A lower bound worked in full for H₃SiCHO, (4e, 4o)

The model geometry is Cs, with these bond lengths in Å: C–O 1.20; Si–C 1.93; C–H1 1.12; Si–H2, Si–H4 1.49; Si–H3 1.49. Angles: O–C–Si 123°, H3–Si–C 110°, H2–Si–C 108°, H1–C–Si 117°. Dihedrals: H2–Si–C–O 121°, H3–Si–C–O 0°, H1–C–Si–H3 180°. H is the Coulomb Hamiltonian of 4 electrons in the 4 natural orbitals of a ¹A′ CASSCF/def2-SVP solution, with 14 inner orbitals (12 a′, 2 a″) kept full.

Orbitals (Cs labels; main atomic weights):
1 (a′): σ(Si–H3); H3 1s 55%, Si 3p 33%
2 (a″): π(C–O); O 2p 62%, C 2p 38%
3 (a″): π*(C–O); C 2p 59%, O 2p 38%
4 (a′): σ*(Si–H3); H3 1s 42%, Si 3p 31%

With E_pq = Σ_σ a†_pσ a_qσ, and leaving out the constant energy of the nuclei and inner orbitals, H = Σ h_pq E_pq + ½ Σ (pq|rs)(E_pq E_rs − δ_qr E_ps). The integrals below, rounded to whole millihartrees (mEh), define this finite model, whose lower bounds say nothing about the continuum. Those not related to them by permutation symmetry are zero.
h₁₁ = −1481, h₂₂ = −1476, h₃₃ = −1081, h₄₄ = −793, h₁₄ = −62, h₂₃ = −86
(11|11) = 575, (22|22) = 569, (33|33) = 573, (44|44) = 582, (11|22) = 185, (11|33) = 190, (11|44) = 557, (22|33) = 553, (22|44) = 189, (33|44) = 196
(14|14) = 139, (23|23) = 178, (34|34) = 1
(11|14) = 93, (11|23) = −13, (14|22) = −15, (14|23) = 7, (14|33) = −19, (14|44) = 110, (22|23) = 102, (23|33) = 68, (23|44) = −16

Enclose its lowest singlet energy E by a trial state and a certificate short enough to check.

Energy bounds are rounded outwards (lower ones down, upper ones up), and floors on eigenvalues and the certificate's constant are rounded down. Gaps come from the printed energies.

The determinant Φ with occupations |2200⟩ has E₀ = 2h₁₁ + 2h₂₂ + (11|11) + (22|22) + 4(11|22) = −4030. These orthogonal functions have its spin:
E₃₂²Φ/2, with coupling to Φ (23|23) = 178, lies −2h₂₂ + 2h₃₃ − (22|22) + (33|33) − 4(11|22) + 4(11|33) = 814 above it
E₄₁²Φ/2, with coupling to Φ (14|14) = 139, lies −2h₁₁ + 2h₄₄ − (11|11) + (44|44) − 4(11|22) + 4(22|44) = 1399 above it
E₃₁²E₄₂²Φ/4, with coupling to Φ 0
On Φ and these, H − E₀ has the lower triangle [0; 178, 814; 139, 0, 1399; 0, 139, 178, 2219]. The coefficients 1, −0.21, −0.1, 0.02 give E ≤ −4030 − 53.6646/1.0545 ≤ −4080.89. Full CI, which is numerically exact, gives E ≤ −4080.970, so the correlation energy E₀ − E is 50.970 mEh.

On 4 electrons, H is a sum over pairs of K = (h + h′)/3 + v, where h and h′ act on the pair's two electrons and v is their repulsion. A singlet has on average 3 singlet and 3 triplet pairs. Each costs at least K's lowest eigenvalue for its spin (the D condition). The normalized pair 11 has 2×(−1481)/3 + 575 = −412.3, and 12 has (−1481 − 1476)/3 + 185 ± 0. Here are K's blocks, as rounded lower triangles, each with a floor on its eigenvalues that was proved by exact elimination.
Singlet 11, 14, 22, 23, 33, 44: [−412.3; 102.3, −62.0; 0, 0, −415.0; 0, 0, 103.7, −121.3; 0, 0, 178.0, 55.6, −147.7; 139.0, 126.3, 0, 0, 1.0, 53.3] ≥ −516.3
Singlet 12, 13, 24, 34: [−800.7; −41.7, −664.0; −35.7, 7.0, −567.3; 7.0, −39.7, −44.7, −427.7] ≥ −817.0
Triplet 12, 13, 24, 34: [−800.7; −41.7, −664.0; 35.7, −7.0, −567.3; −7.0, 39.7, −44.7, −429.7] ≥ −817.0
Triplet 14: −340.0
Triplet 23: at least −477.4
So E ≥ −3×817.0 − 3×817.0 = −4902.0, a gap of 1611% of the correlation energy.

Holes give the Q condition. The full shell has the Fock elements F₁₁ = −1481 + 575 + 2×185 + 2×190 + 2×557 − 139 = 819, F₂₂ = −1476 + 569 + 2×185 + 2×553 − 178 + 2×189 = 769, F₃₃ = −1081 + 573 + 2×190 + 2×553 − 178 + 2×196 − 1 = 1191, F₄₄ = −793 + 582 + 2×557 − 139 + 2×189 + 2×196 − 1 = 1533, F₁₄ = 73 and F₂₃ = 26, and the energy tr(h + F) = −519. Its 4 holes have −F for h and the same repulsion, and form 3 singlet and 3 triplet pairs.
Singlet 11, 14, 22, 23, 33, 44: [29.0; 97.1, −88.0; 0, 0, 56.3; 0, 0, 132.0, 77.7; 0, 0, 178.0, 83.9, −221.0; 139.0, 121.2, 0, 0, 1.0, −440.0] ≥ −499.8
Singlet 12, 13, 24, 34: [−344.3; −21.7, −480.0; −39.3, 7.0, −578.3; 7.0, −43.3, −24.7, −711.0] ≥ −722.6
Triplet 12, 13, 24, 34: [−344.3; −21.7, −480.0; 39.3, −7.0, −578.3; −7.0, 43.3, −24.7, −713.0] ≥ −724.5
Triplet 14: −366.0
Triplet 23: at least −278.4
So E ≥ −519 − 3×722.6 − 3×724.5 = −4860.3, a gap of 1529%.

Subtracting squares first does better. Let γ_pq = ⟨E_pq⟩ and Γ_pq,rs = Σ_στ ⟨a†_pσ a†_qτ a_sτ a_rσ⟩ = Γ_qp,sr = Γ_rs,pq in a real state, so that ⟨H⟩ = Σ h_pq γ_pq + ½ Σ (pr|qs) Γ_pq,rs. ‖B‖² is ⟨B†B⟩ summed over any spin components, and P†_pq = a†_p↑a†_q↓ + a†_q↑a†_p↓ (one term if p = q).
s₁ = ‖P†₁₁ + 0.27P†₁₄ + 0.1P†₄₄‖² = 1.1558 − 1.0729γ₁₁ − 0.0829γ₄₄ − 0.594γ₁₄ + 0.5Γ₁₁,₁₁ + 0.0729Γ₁₄,₁₄ + 0.0729Γ₁₄,₄₁ + 0.005Γ₄₄,₄₄ + 0.54Γ₁₁,₁₄ + 0.1Γ₁₁,₄₄ + 0.054Γ₁₄,₄₄
s₂ = ‖P†₂₂ + 0.32P†₂₃ + 0.21P†₃₃‖² = 1.2489 − 1.1024γ₂₂ − 0.1465γ₃₃ − 0.7744γ₂₃ + 0.5Γ₂₂,₂₂ + 0.1024Γ₂₃,₂₃ + 0.1024Γ₂₃,₃₂ + 0.02205Γ₃₃,₃₃ + 0.64Γ₂₂,₂₃ + 0.21Γ₂₂,₃₃ + 0.1344Γ₂₃,₃₃
s₃ = ‖E₁₄ + 0.1E₄₁ + 0.02E₂₃ + 0.02E₃₂‖² = 0.01γ₁₁ + 0.0004γ₂₂ + 0.0004γ₃₃ + γ₄₄ + 1.01Γ₁₄,₄₁ + 0.0008Γ₂₃,₃₂ + 0.2Γ₁₁,₄₄ + 0.044Γ₁₂,₄₃ + 0.044Γ₁₃,₄₂ + 0.0008Γ₂₂,₃₃
s₄ = ‖P†₂₃ − 0.3P†₂₂ − 0.06P†₃₃‖² = 2.0936 − 1.09γ₂₂ − 1.0036γ₃₃ + 0.72γ₂₃ + 0.045Γ₂₂,₂₂ + Γ₂₃,₂₃ + Γ₂₃,₃₂ + 0.0018Γ₃₃,₃₃ − 0.6Γ₂₂,₂₃ + 0.018Γ₂₂,₃₃ − 0.12Γ₂₃,₃₃
s₅ = ‖P†₁₄ − 0.27P†₁₁ − 0.02P†₄₄‖² = 2.0733 − 1.0729γ₁₁ − 1.0004γ₄₄ + 0.58γ₁₄ + 0.03645Γ₁₁,₁₁ + Γ₁₄,₁₄ + Γ₁₄,₄₁ + 0.0002Γ₄₄,₄₄ − 0.54Γ₁₁,₁₄ + 0.0054Γ₁₁,₄₄ − 0.04Γ₁₄,₄₄
s₆ = ‖E₂₃ + 0.21E₃₂ − 0.03E₁₄ + 0.01E₄₁‖² = 0.0001γ₁₁ + 0.0441γ₂₂ + γ₃₃ + 0.0009γ₄₄ + 0.001Γ₁₄,₄₁ + 1.0441Γ₂₃,₃₂ − 0.0006Γ₁₁,₄₄ + 0.0074Γ₁₂,₄₃ − 0.0558Γ₁₃,₄₂ + 0.42Γ₂₂,₃₃

In ⟨H⟩ − 397.3s₁ − 351.1s₂ − 301s₃ − 31.2s₄ − 38.6s₅ − 66s₆, these coefficients change:
constant: −1.1558×397.3 − 1.2489×351.1 − 2.0936×31.2 − 2.0733×38.6 ≥ −1043.04
γ₁₁: −1481 + 1.0729×397.3 − 0.01×301 + 1.0729×38.6 − 0.0001×66 ≈ −1016.34
γ₂₂: −1476 + 1.1024×351.1 − 0.0004×301 + 1.09×31.2 − 0.0441×66 ≈ −1057.97
γ₃₃: −1081 + 0.1465×351.1 − 0.0004×301 + 1.0036×31.2 − 66 ≈ −1064.37
γ₄₄: −793 + 0.0829×397.3 − 301 + 1.0004×38.6 − 0.0009×66 ≈ −1022.51
γ₁₄: −124 + 0.594×397.3 − 0.58×38.6 ≈ 89.61
γ₂₃: −172 + 0.7744×351.1 − 0.72×31.2 ≈ 77.43
Γ₁₁,₁₁: 287.5 − 0.5×397.3 − 0.03645×38.6 ≈ 87.44
Γ₁₄,₁₄: 557 − 0.0729×397.3 − 38.6 ≈ 489.44
Γ₁₄,₄₁: 139 − 0.0729×397.3 − 1.01×301 − 38.6 − 0.001×66 ≈ −232.64
Γ₂₂,₂₂: 284.5 − 0.5×351.1 − 0.045×31.2 ≈ 107.55
Γ₂₃,₂₃: 553 − 0.1024×351.1 − 31.2 ≈ 485.85
Γ₂₃,₃₂: 178 − 0.1024×351.1 − 0.0008×301 − 31.2 − 1.0441×66 ≈ 41.7
Γ₃₃,₃₃: 286.5 − 0.02205×351.1 − 0.0018×31.2 ≈ 278.7
Γ₄₄,₄₄: 291 − 0.005×397.3 − 0.0002×38.6 ≈ 289.01
Γ₁₁,₁₄: 186 − 0.54×397.3 + 0.54×38.6 ≈ −7.7
Γ₁₁,₄₄: 139 − 0.1×397.3 − 0.2×301 − 0.0054×38.6 + 0.0006×66 ≈ 38.9
Γ₁₂,₄₃: 14 − 0.044×301 − 0.0074×66 ≈ 0.27
Γ₁₃,₄₂: 14 − 0.044×301 + 0.0558×66 ≈ 4.44
Γ₁₄,₄₄: 220 − 0.054×397.3 + 0.04×38.6 ≈ 200.09
Γ₂₂,₂₃: 204 − 0.64×351.1 + 0.6×31.2 ≈ −1.98
Γ₂₂,₃₃: 178 − 0.21×351.1 − 0.0008×301 − 0.018×31.2 − 0.42×66 ≈ 75.75
Γ₂₃,₃₃: 136 − 0.1344×351.1 + 0.12×31.2 ≈ 92.56
Sharing each, unrounded, among its equal moments gives new integrals, and a new K.
Singlet 11, 14, 22, 23, 33, 44: [−502.67; 15.68, −422.82; 0, 0, −490.22; 0, 0, 16.85, −179.90; 0, 0, 75.75, 83.70, −152.18; 38.90, 162.61, 0, 0, 1.00, −103.66] ≥ −506.45
Singlet 12, 13, 24, 34: [−506.44; −0.10, −503.57; −0.07, 2.22, −504.49; 0.13, −4.07, −3.10, −498.63] ≥ −506.45
Triplet 12, 13, 24, 34: [−506.44; −0.10, −503.57; 0.07, −2.22, −504.49; −0.13, 4.07, −3.10, −500.63] ≥ −506.45
Triplet 14: at least 42.46
Triplet 23: at least −263.30
So E ≥ −1043.04 − 3×506.45 − 3×506.45 = −4081.74, a gap of 1.5%, and with the short trial state −4081.74 ≤ E ≤ −4080.89.

What each square buys, with the weights optimized afresh each time:
square | E ≥ with those up to it | E ≥ with all but it
s₁ | −4372 | −4431
s₂ | −4098.7 | −4261.1
s₃ | −4092.1 | −4089.1
s₄ | −4089.5 | −4085.1
s₅ | −4085.3 | −4089.5
s₆ | −4081.7 | −4085.3

A semidefinite program over all squares of aa, a†a† and a†a (DQG) certifies −4080.983 (a gap of 0.026%, in 0.04 s). Adding T1 and T2′, the sums of two squares of cubic operators whose three-electron terms cancel, gives −4080.971 (within 0.002 mEh).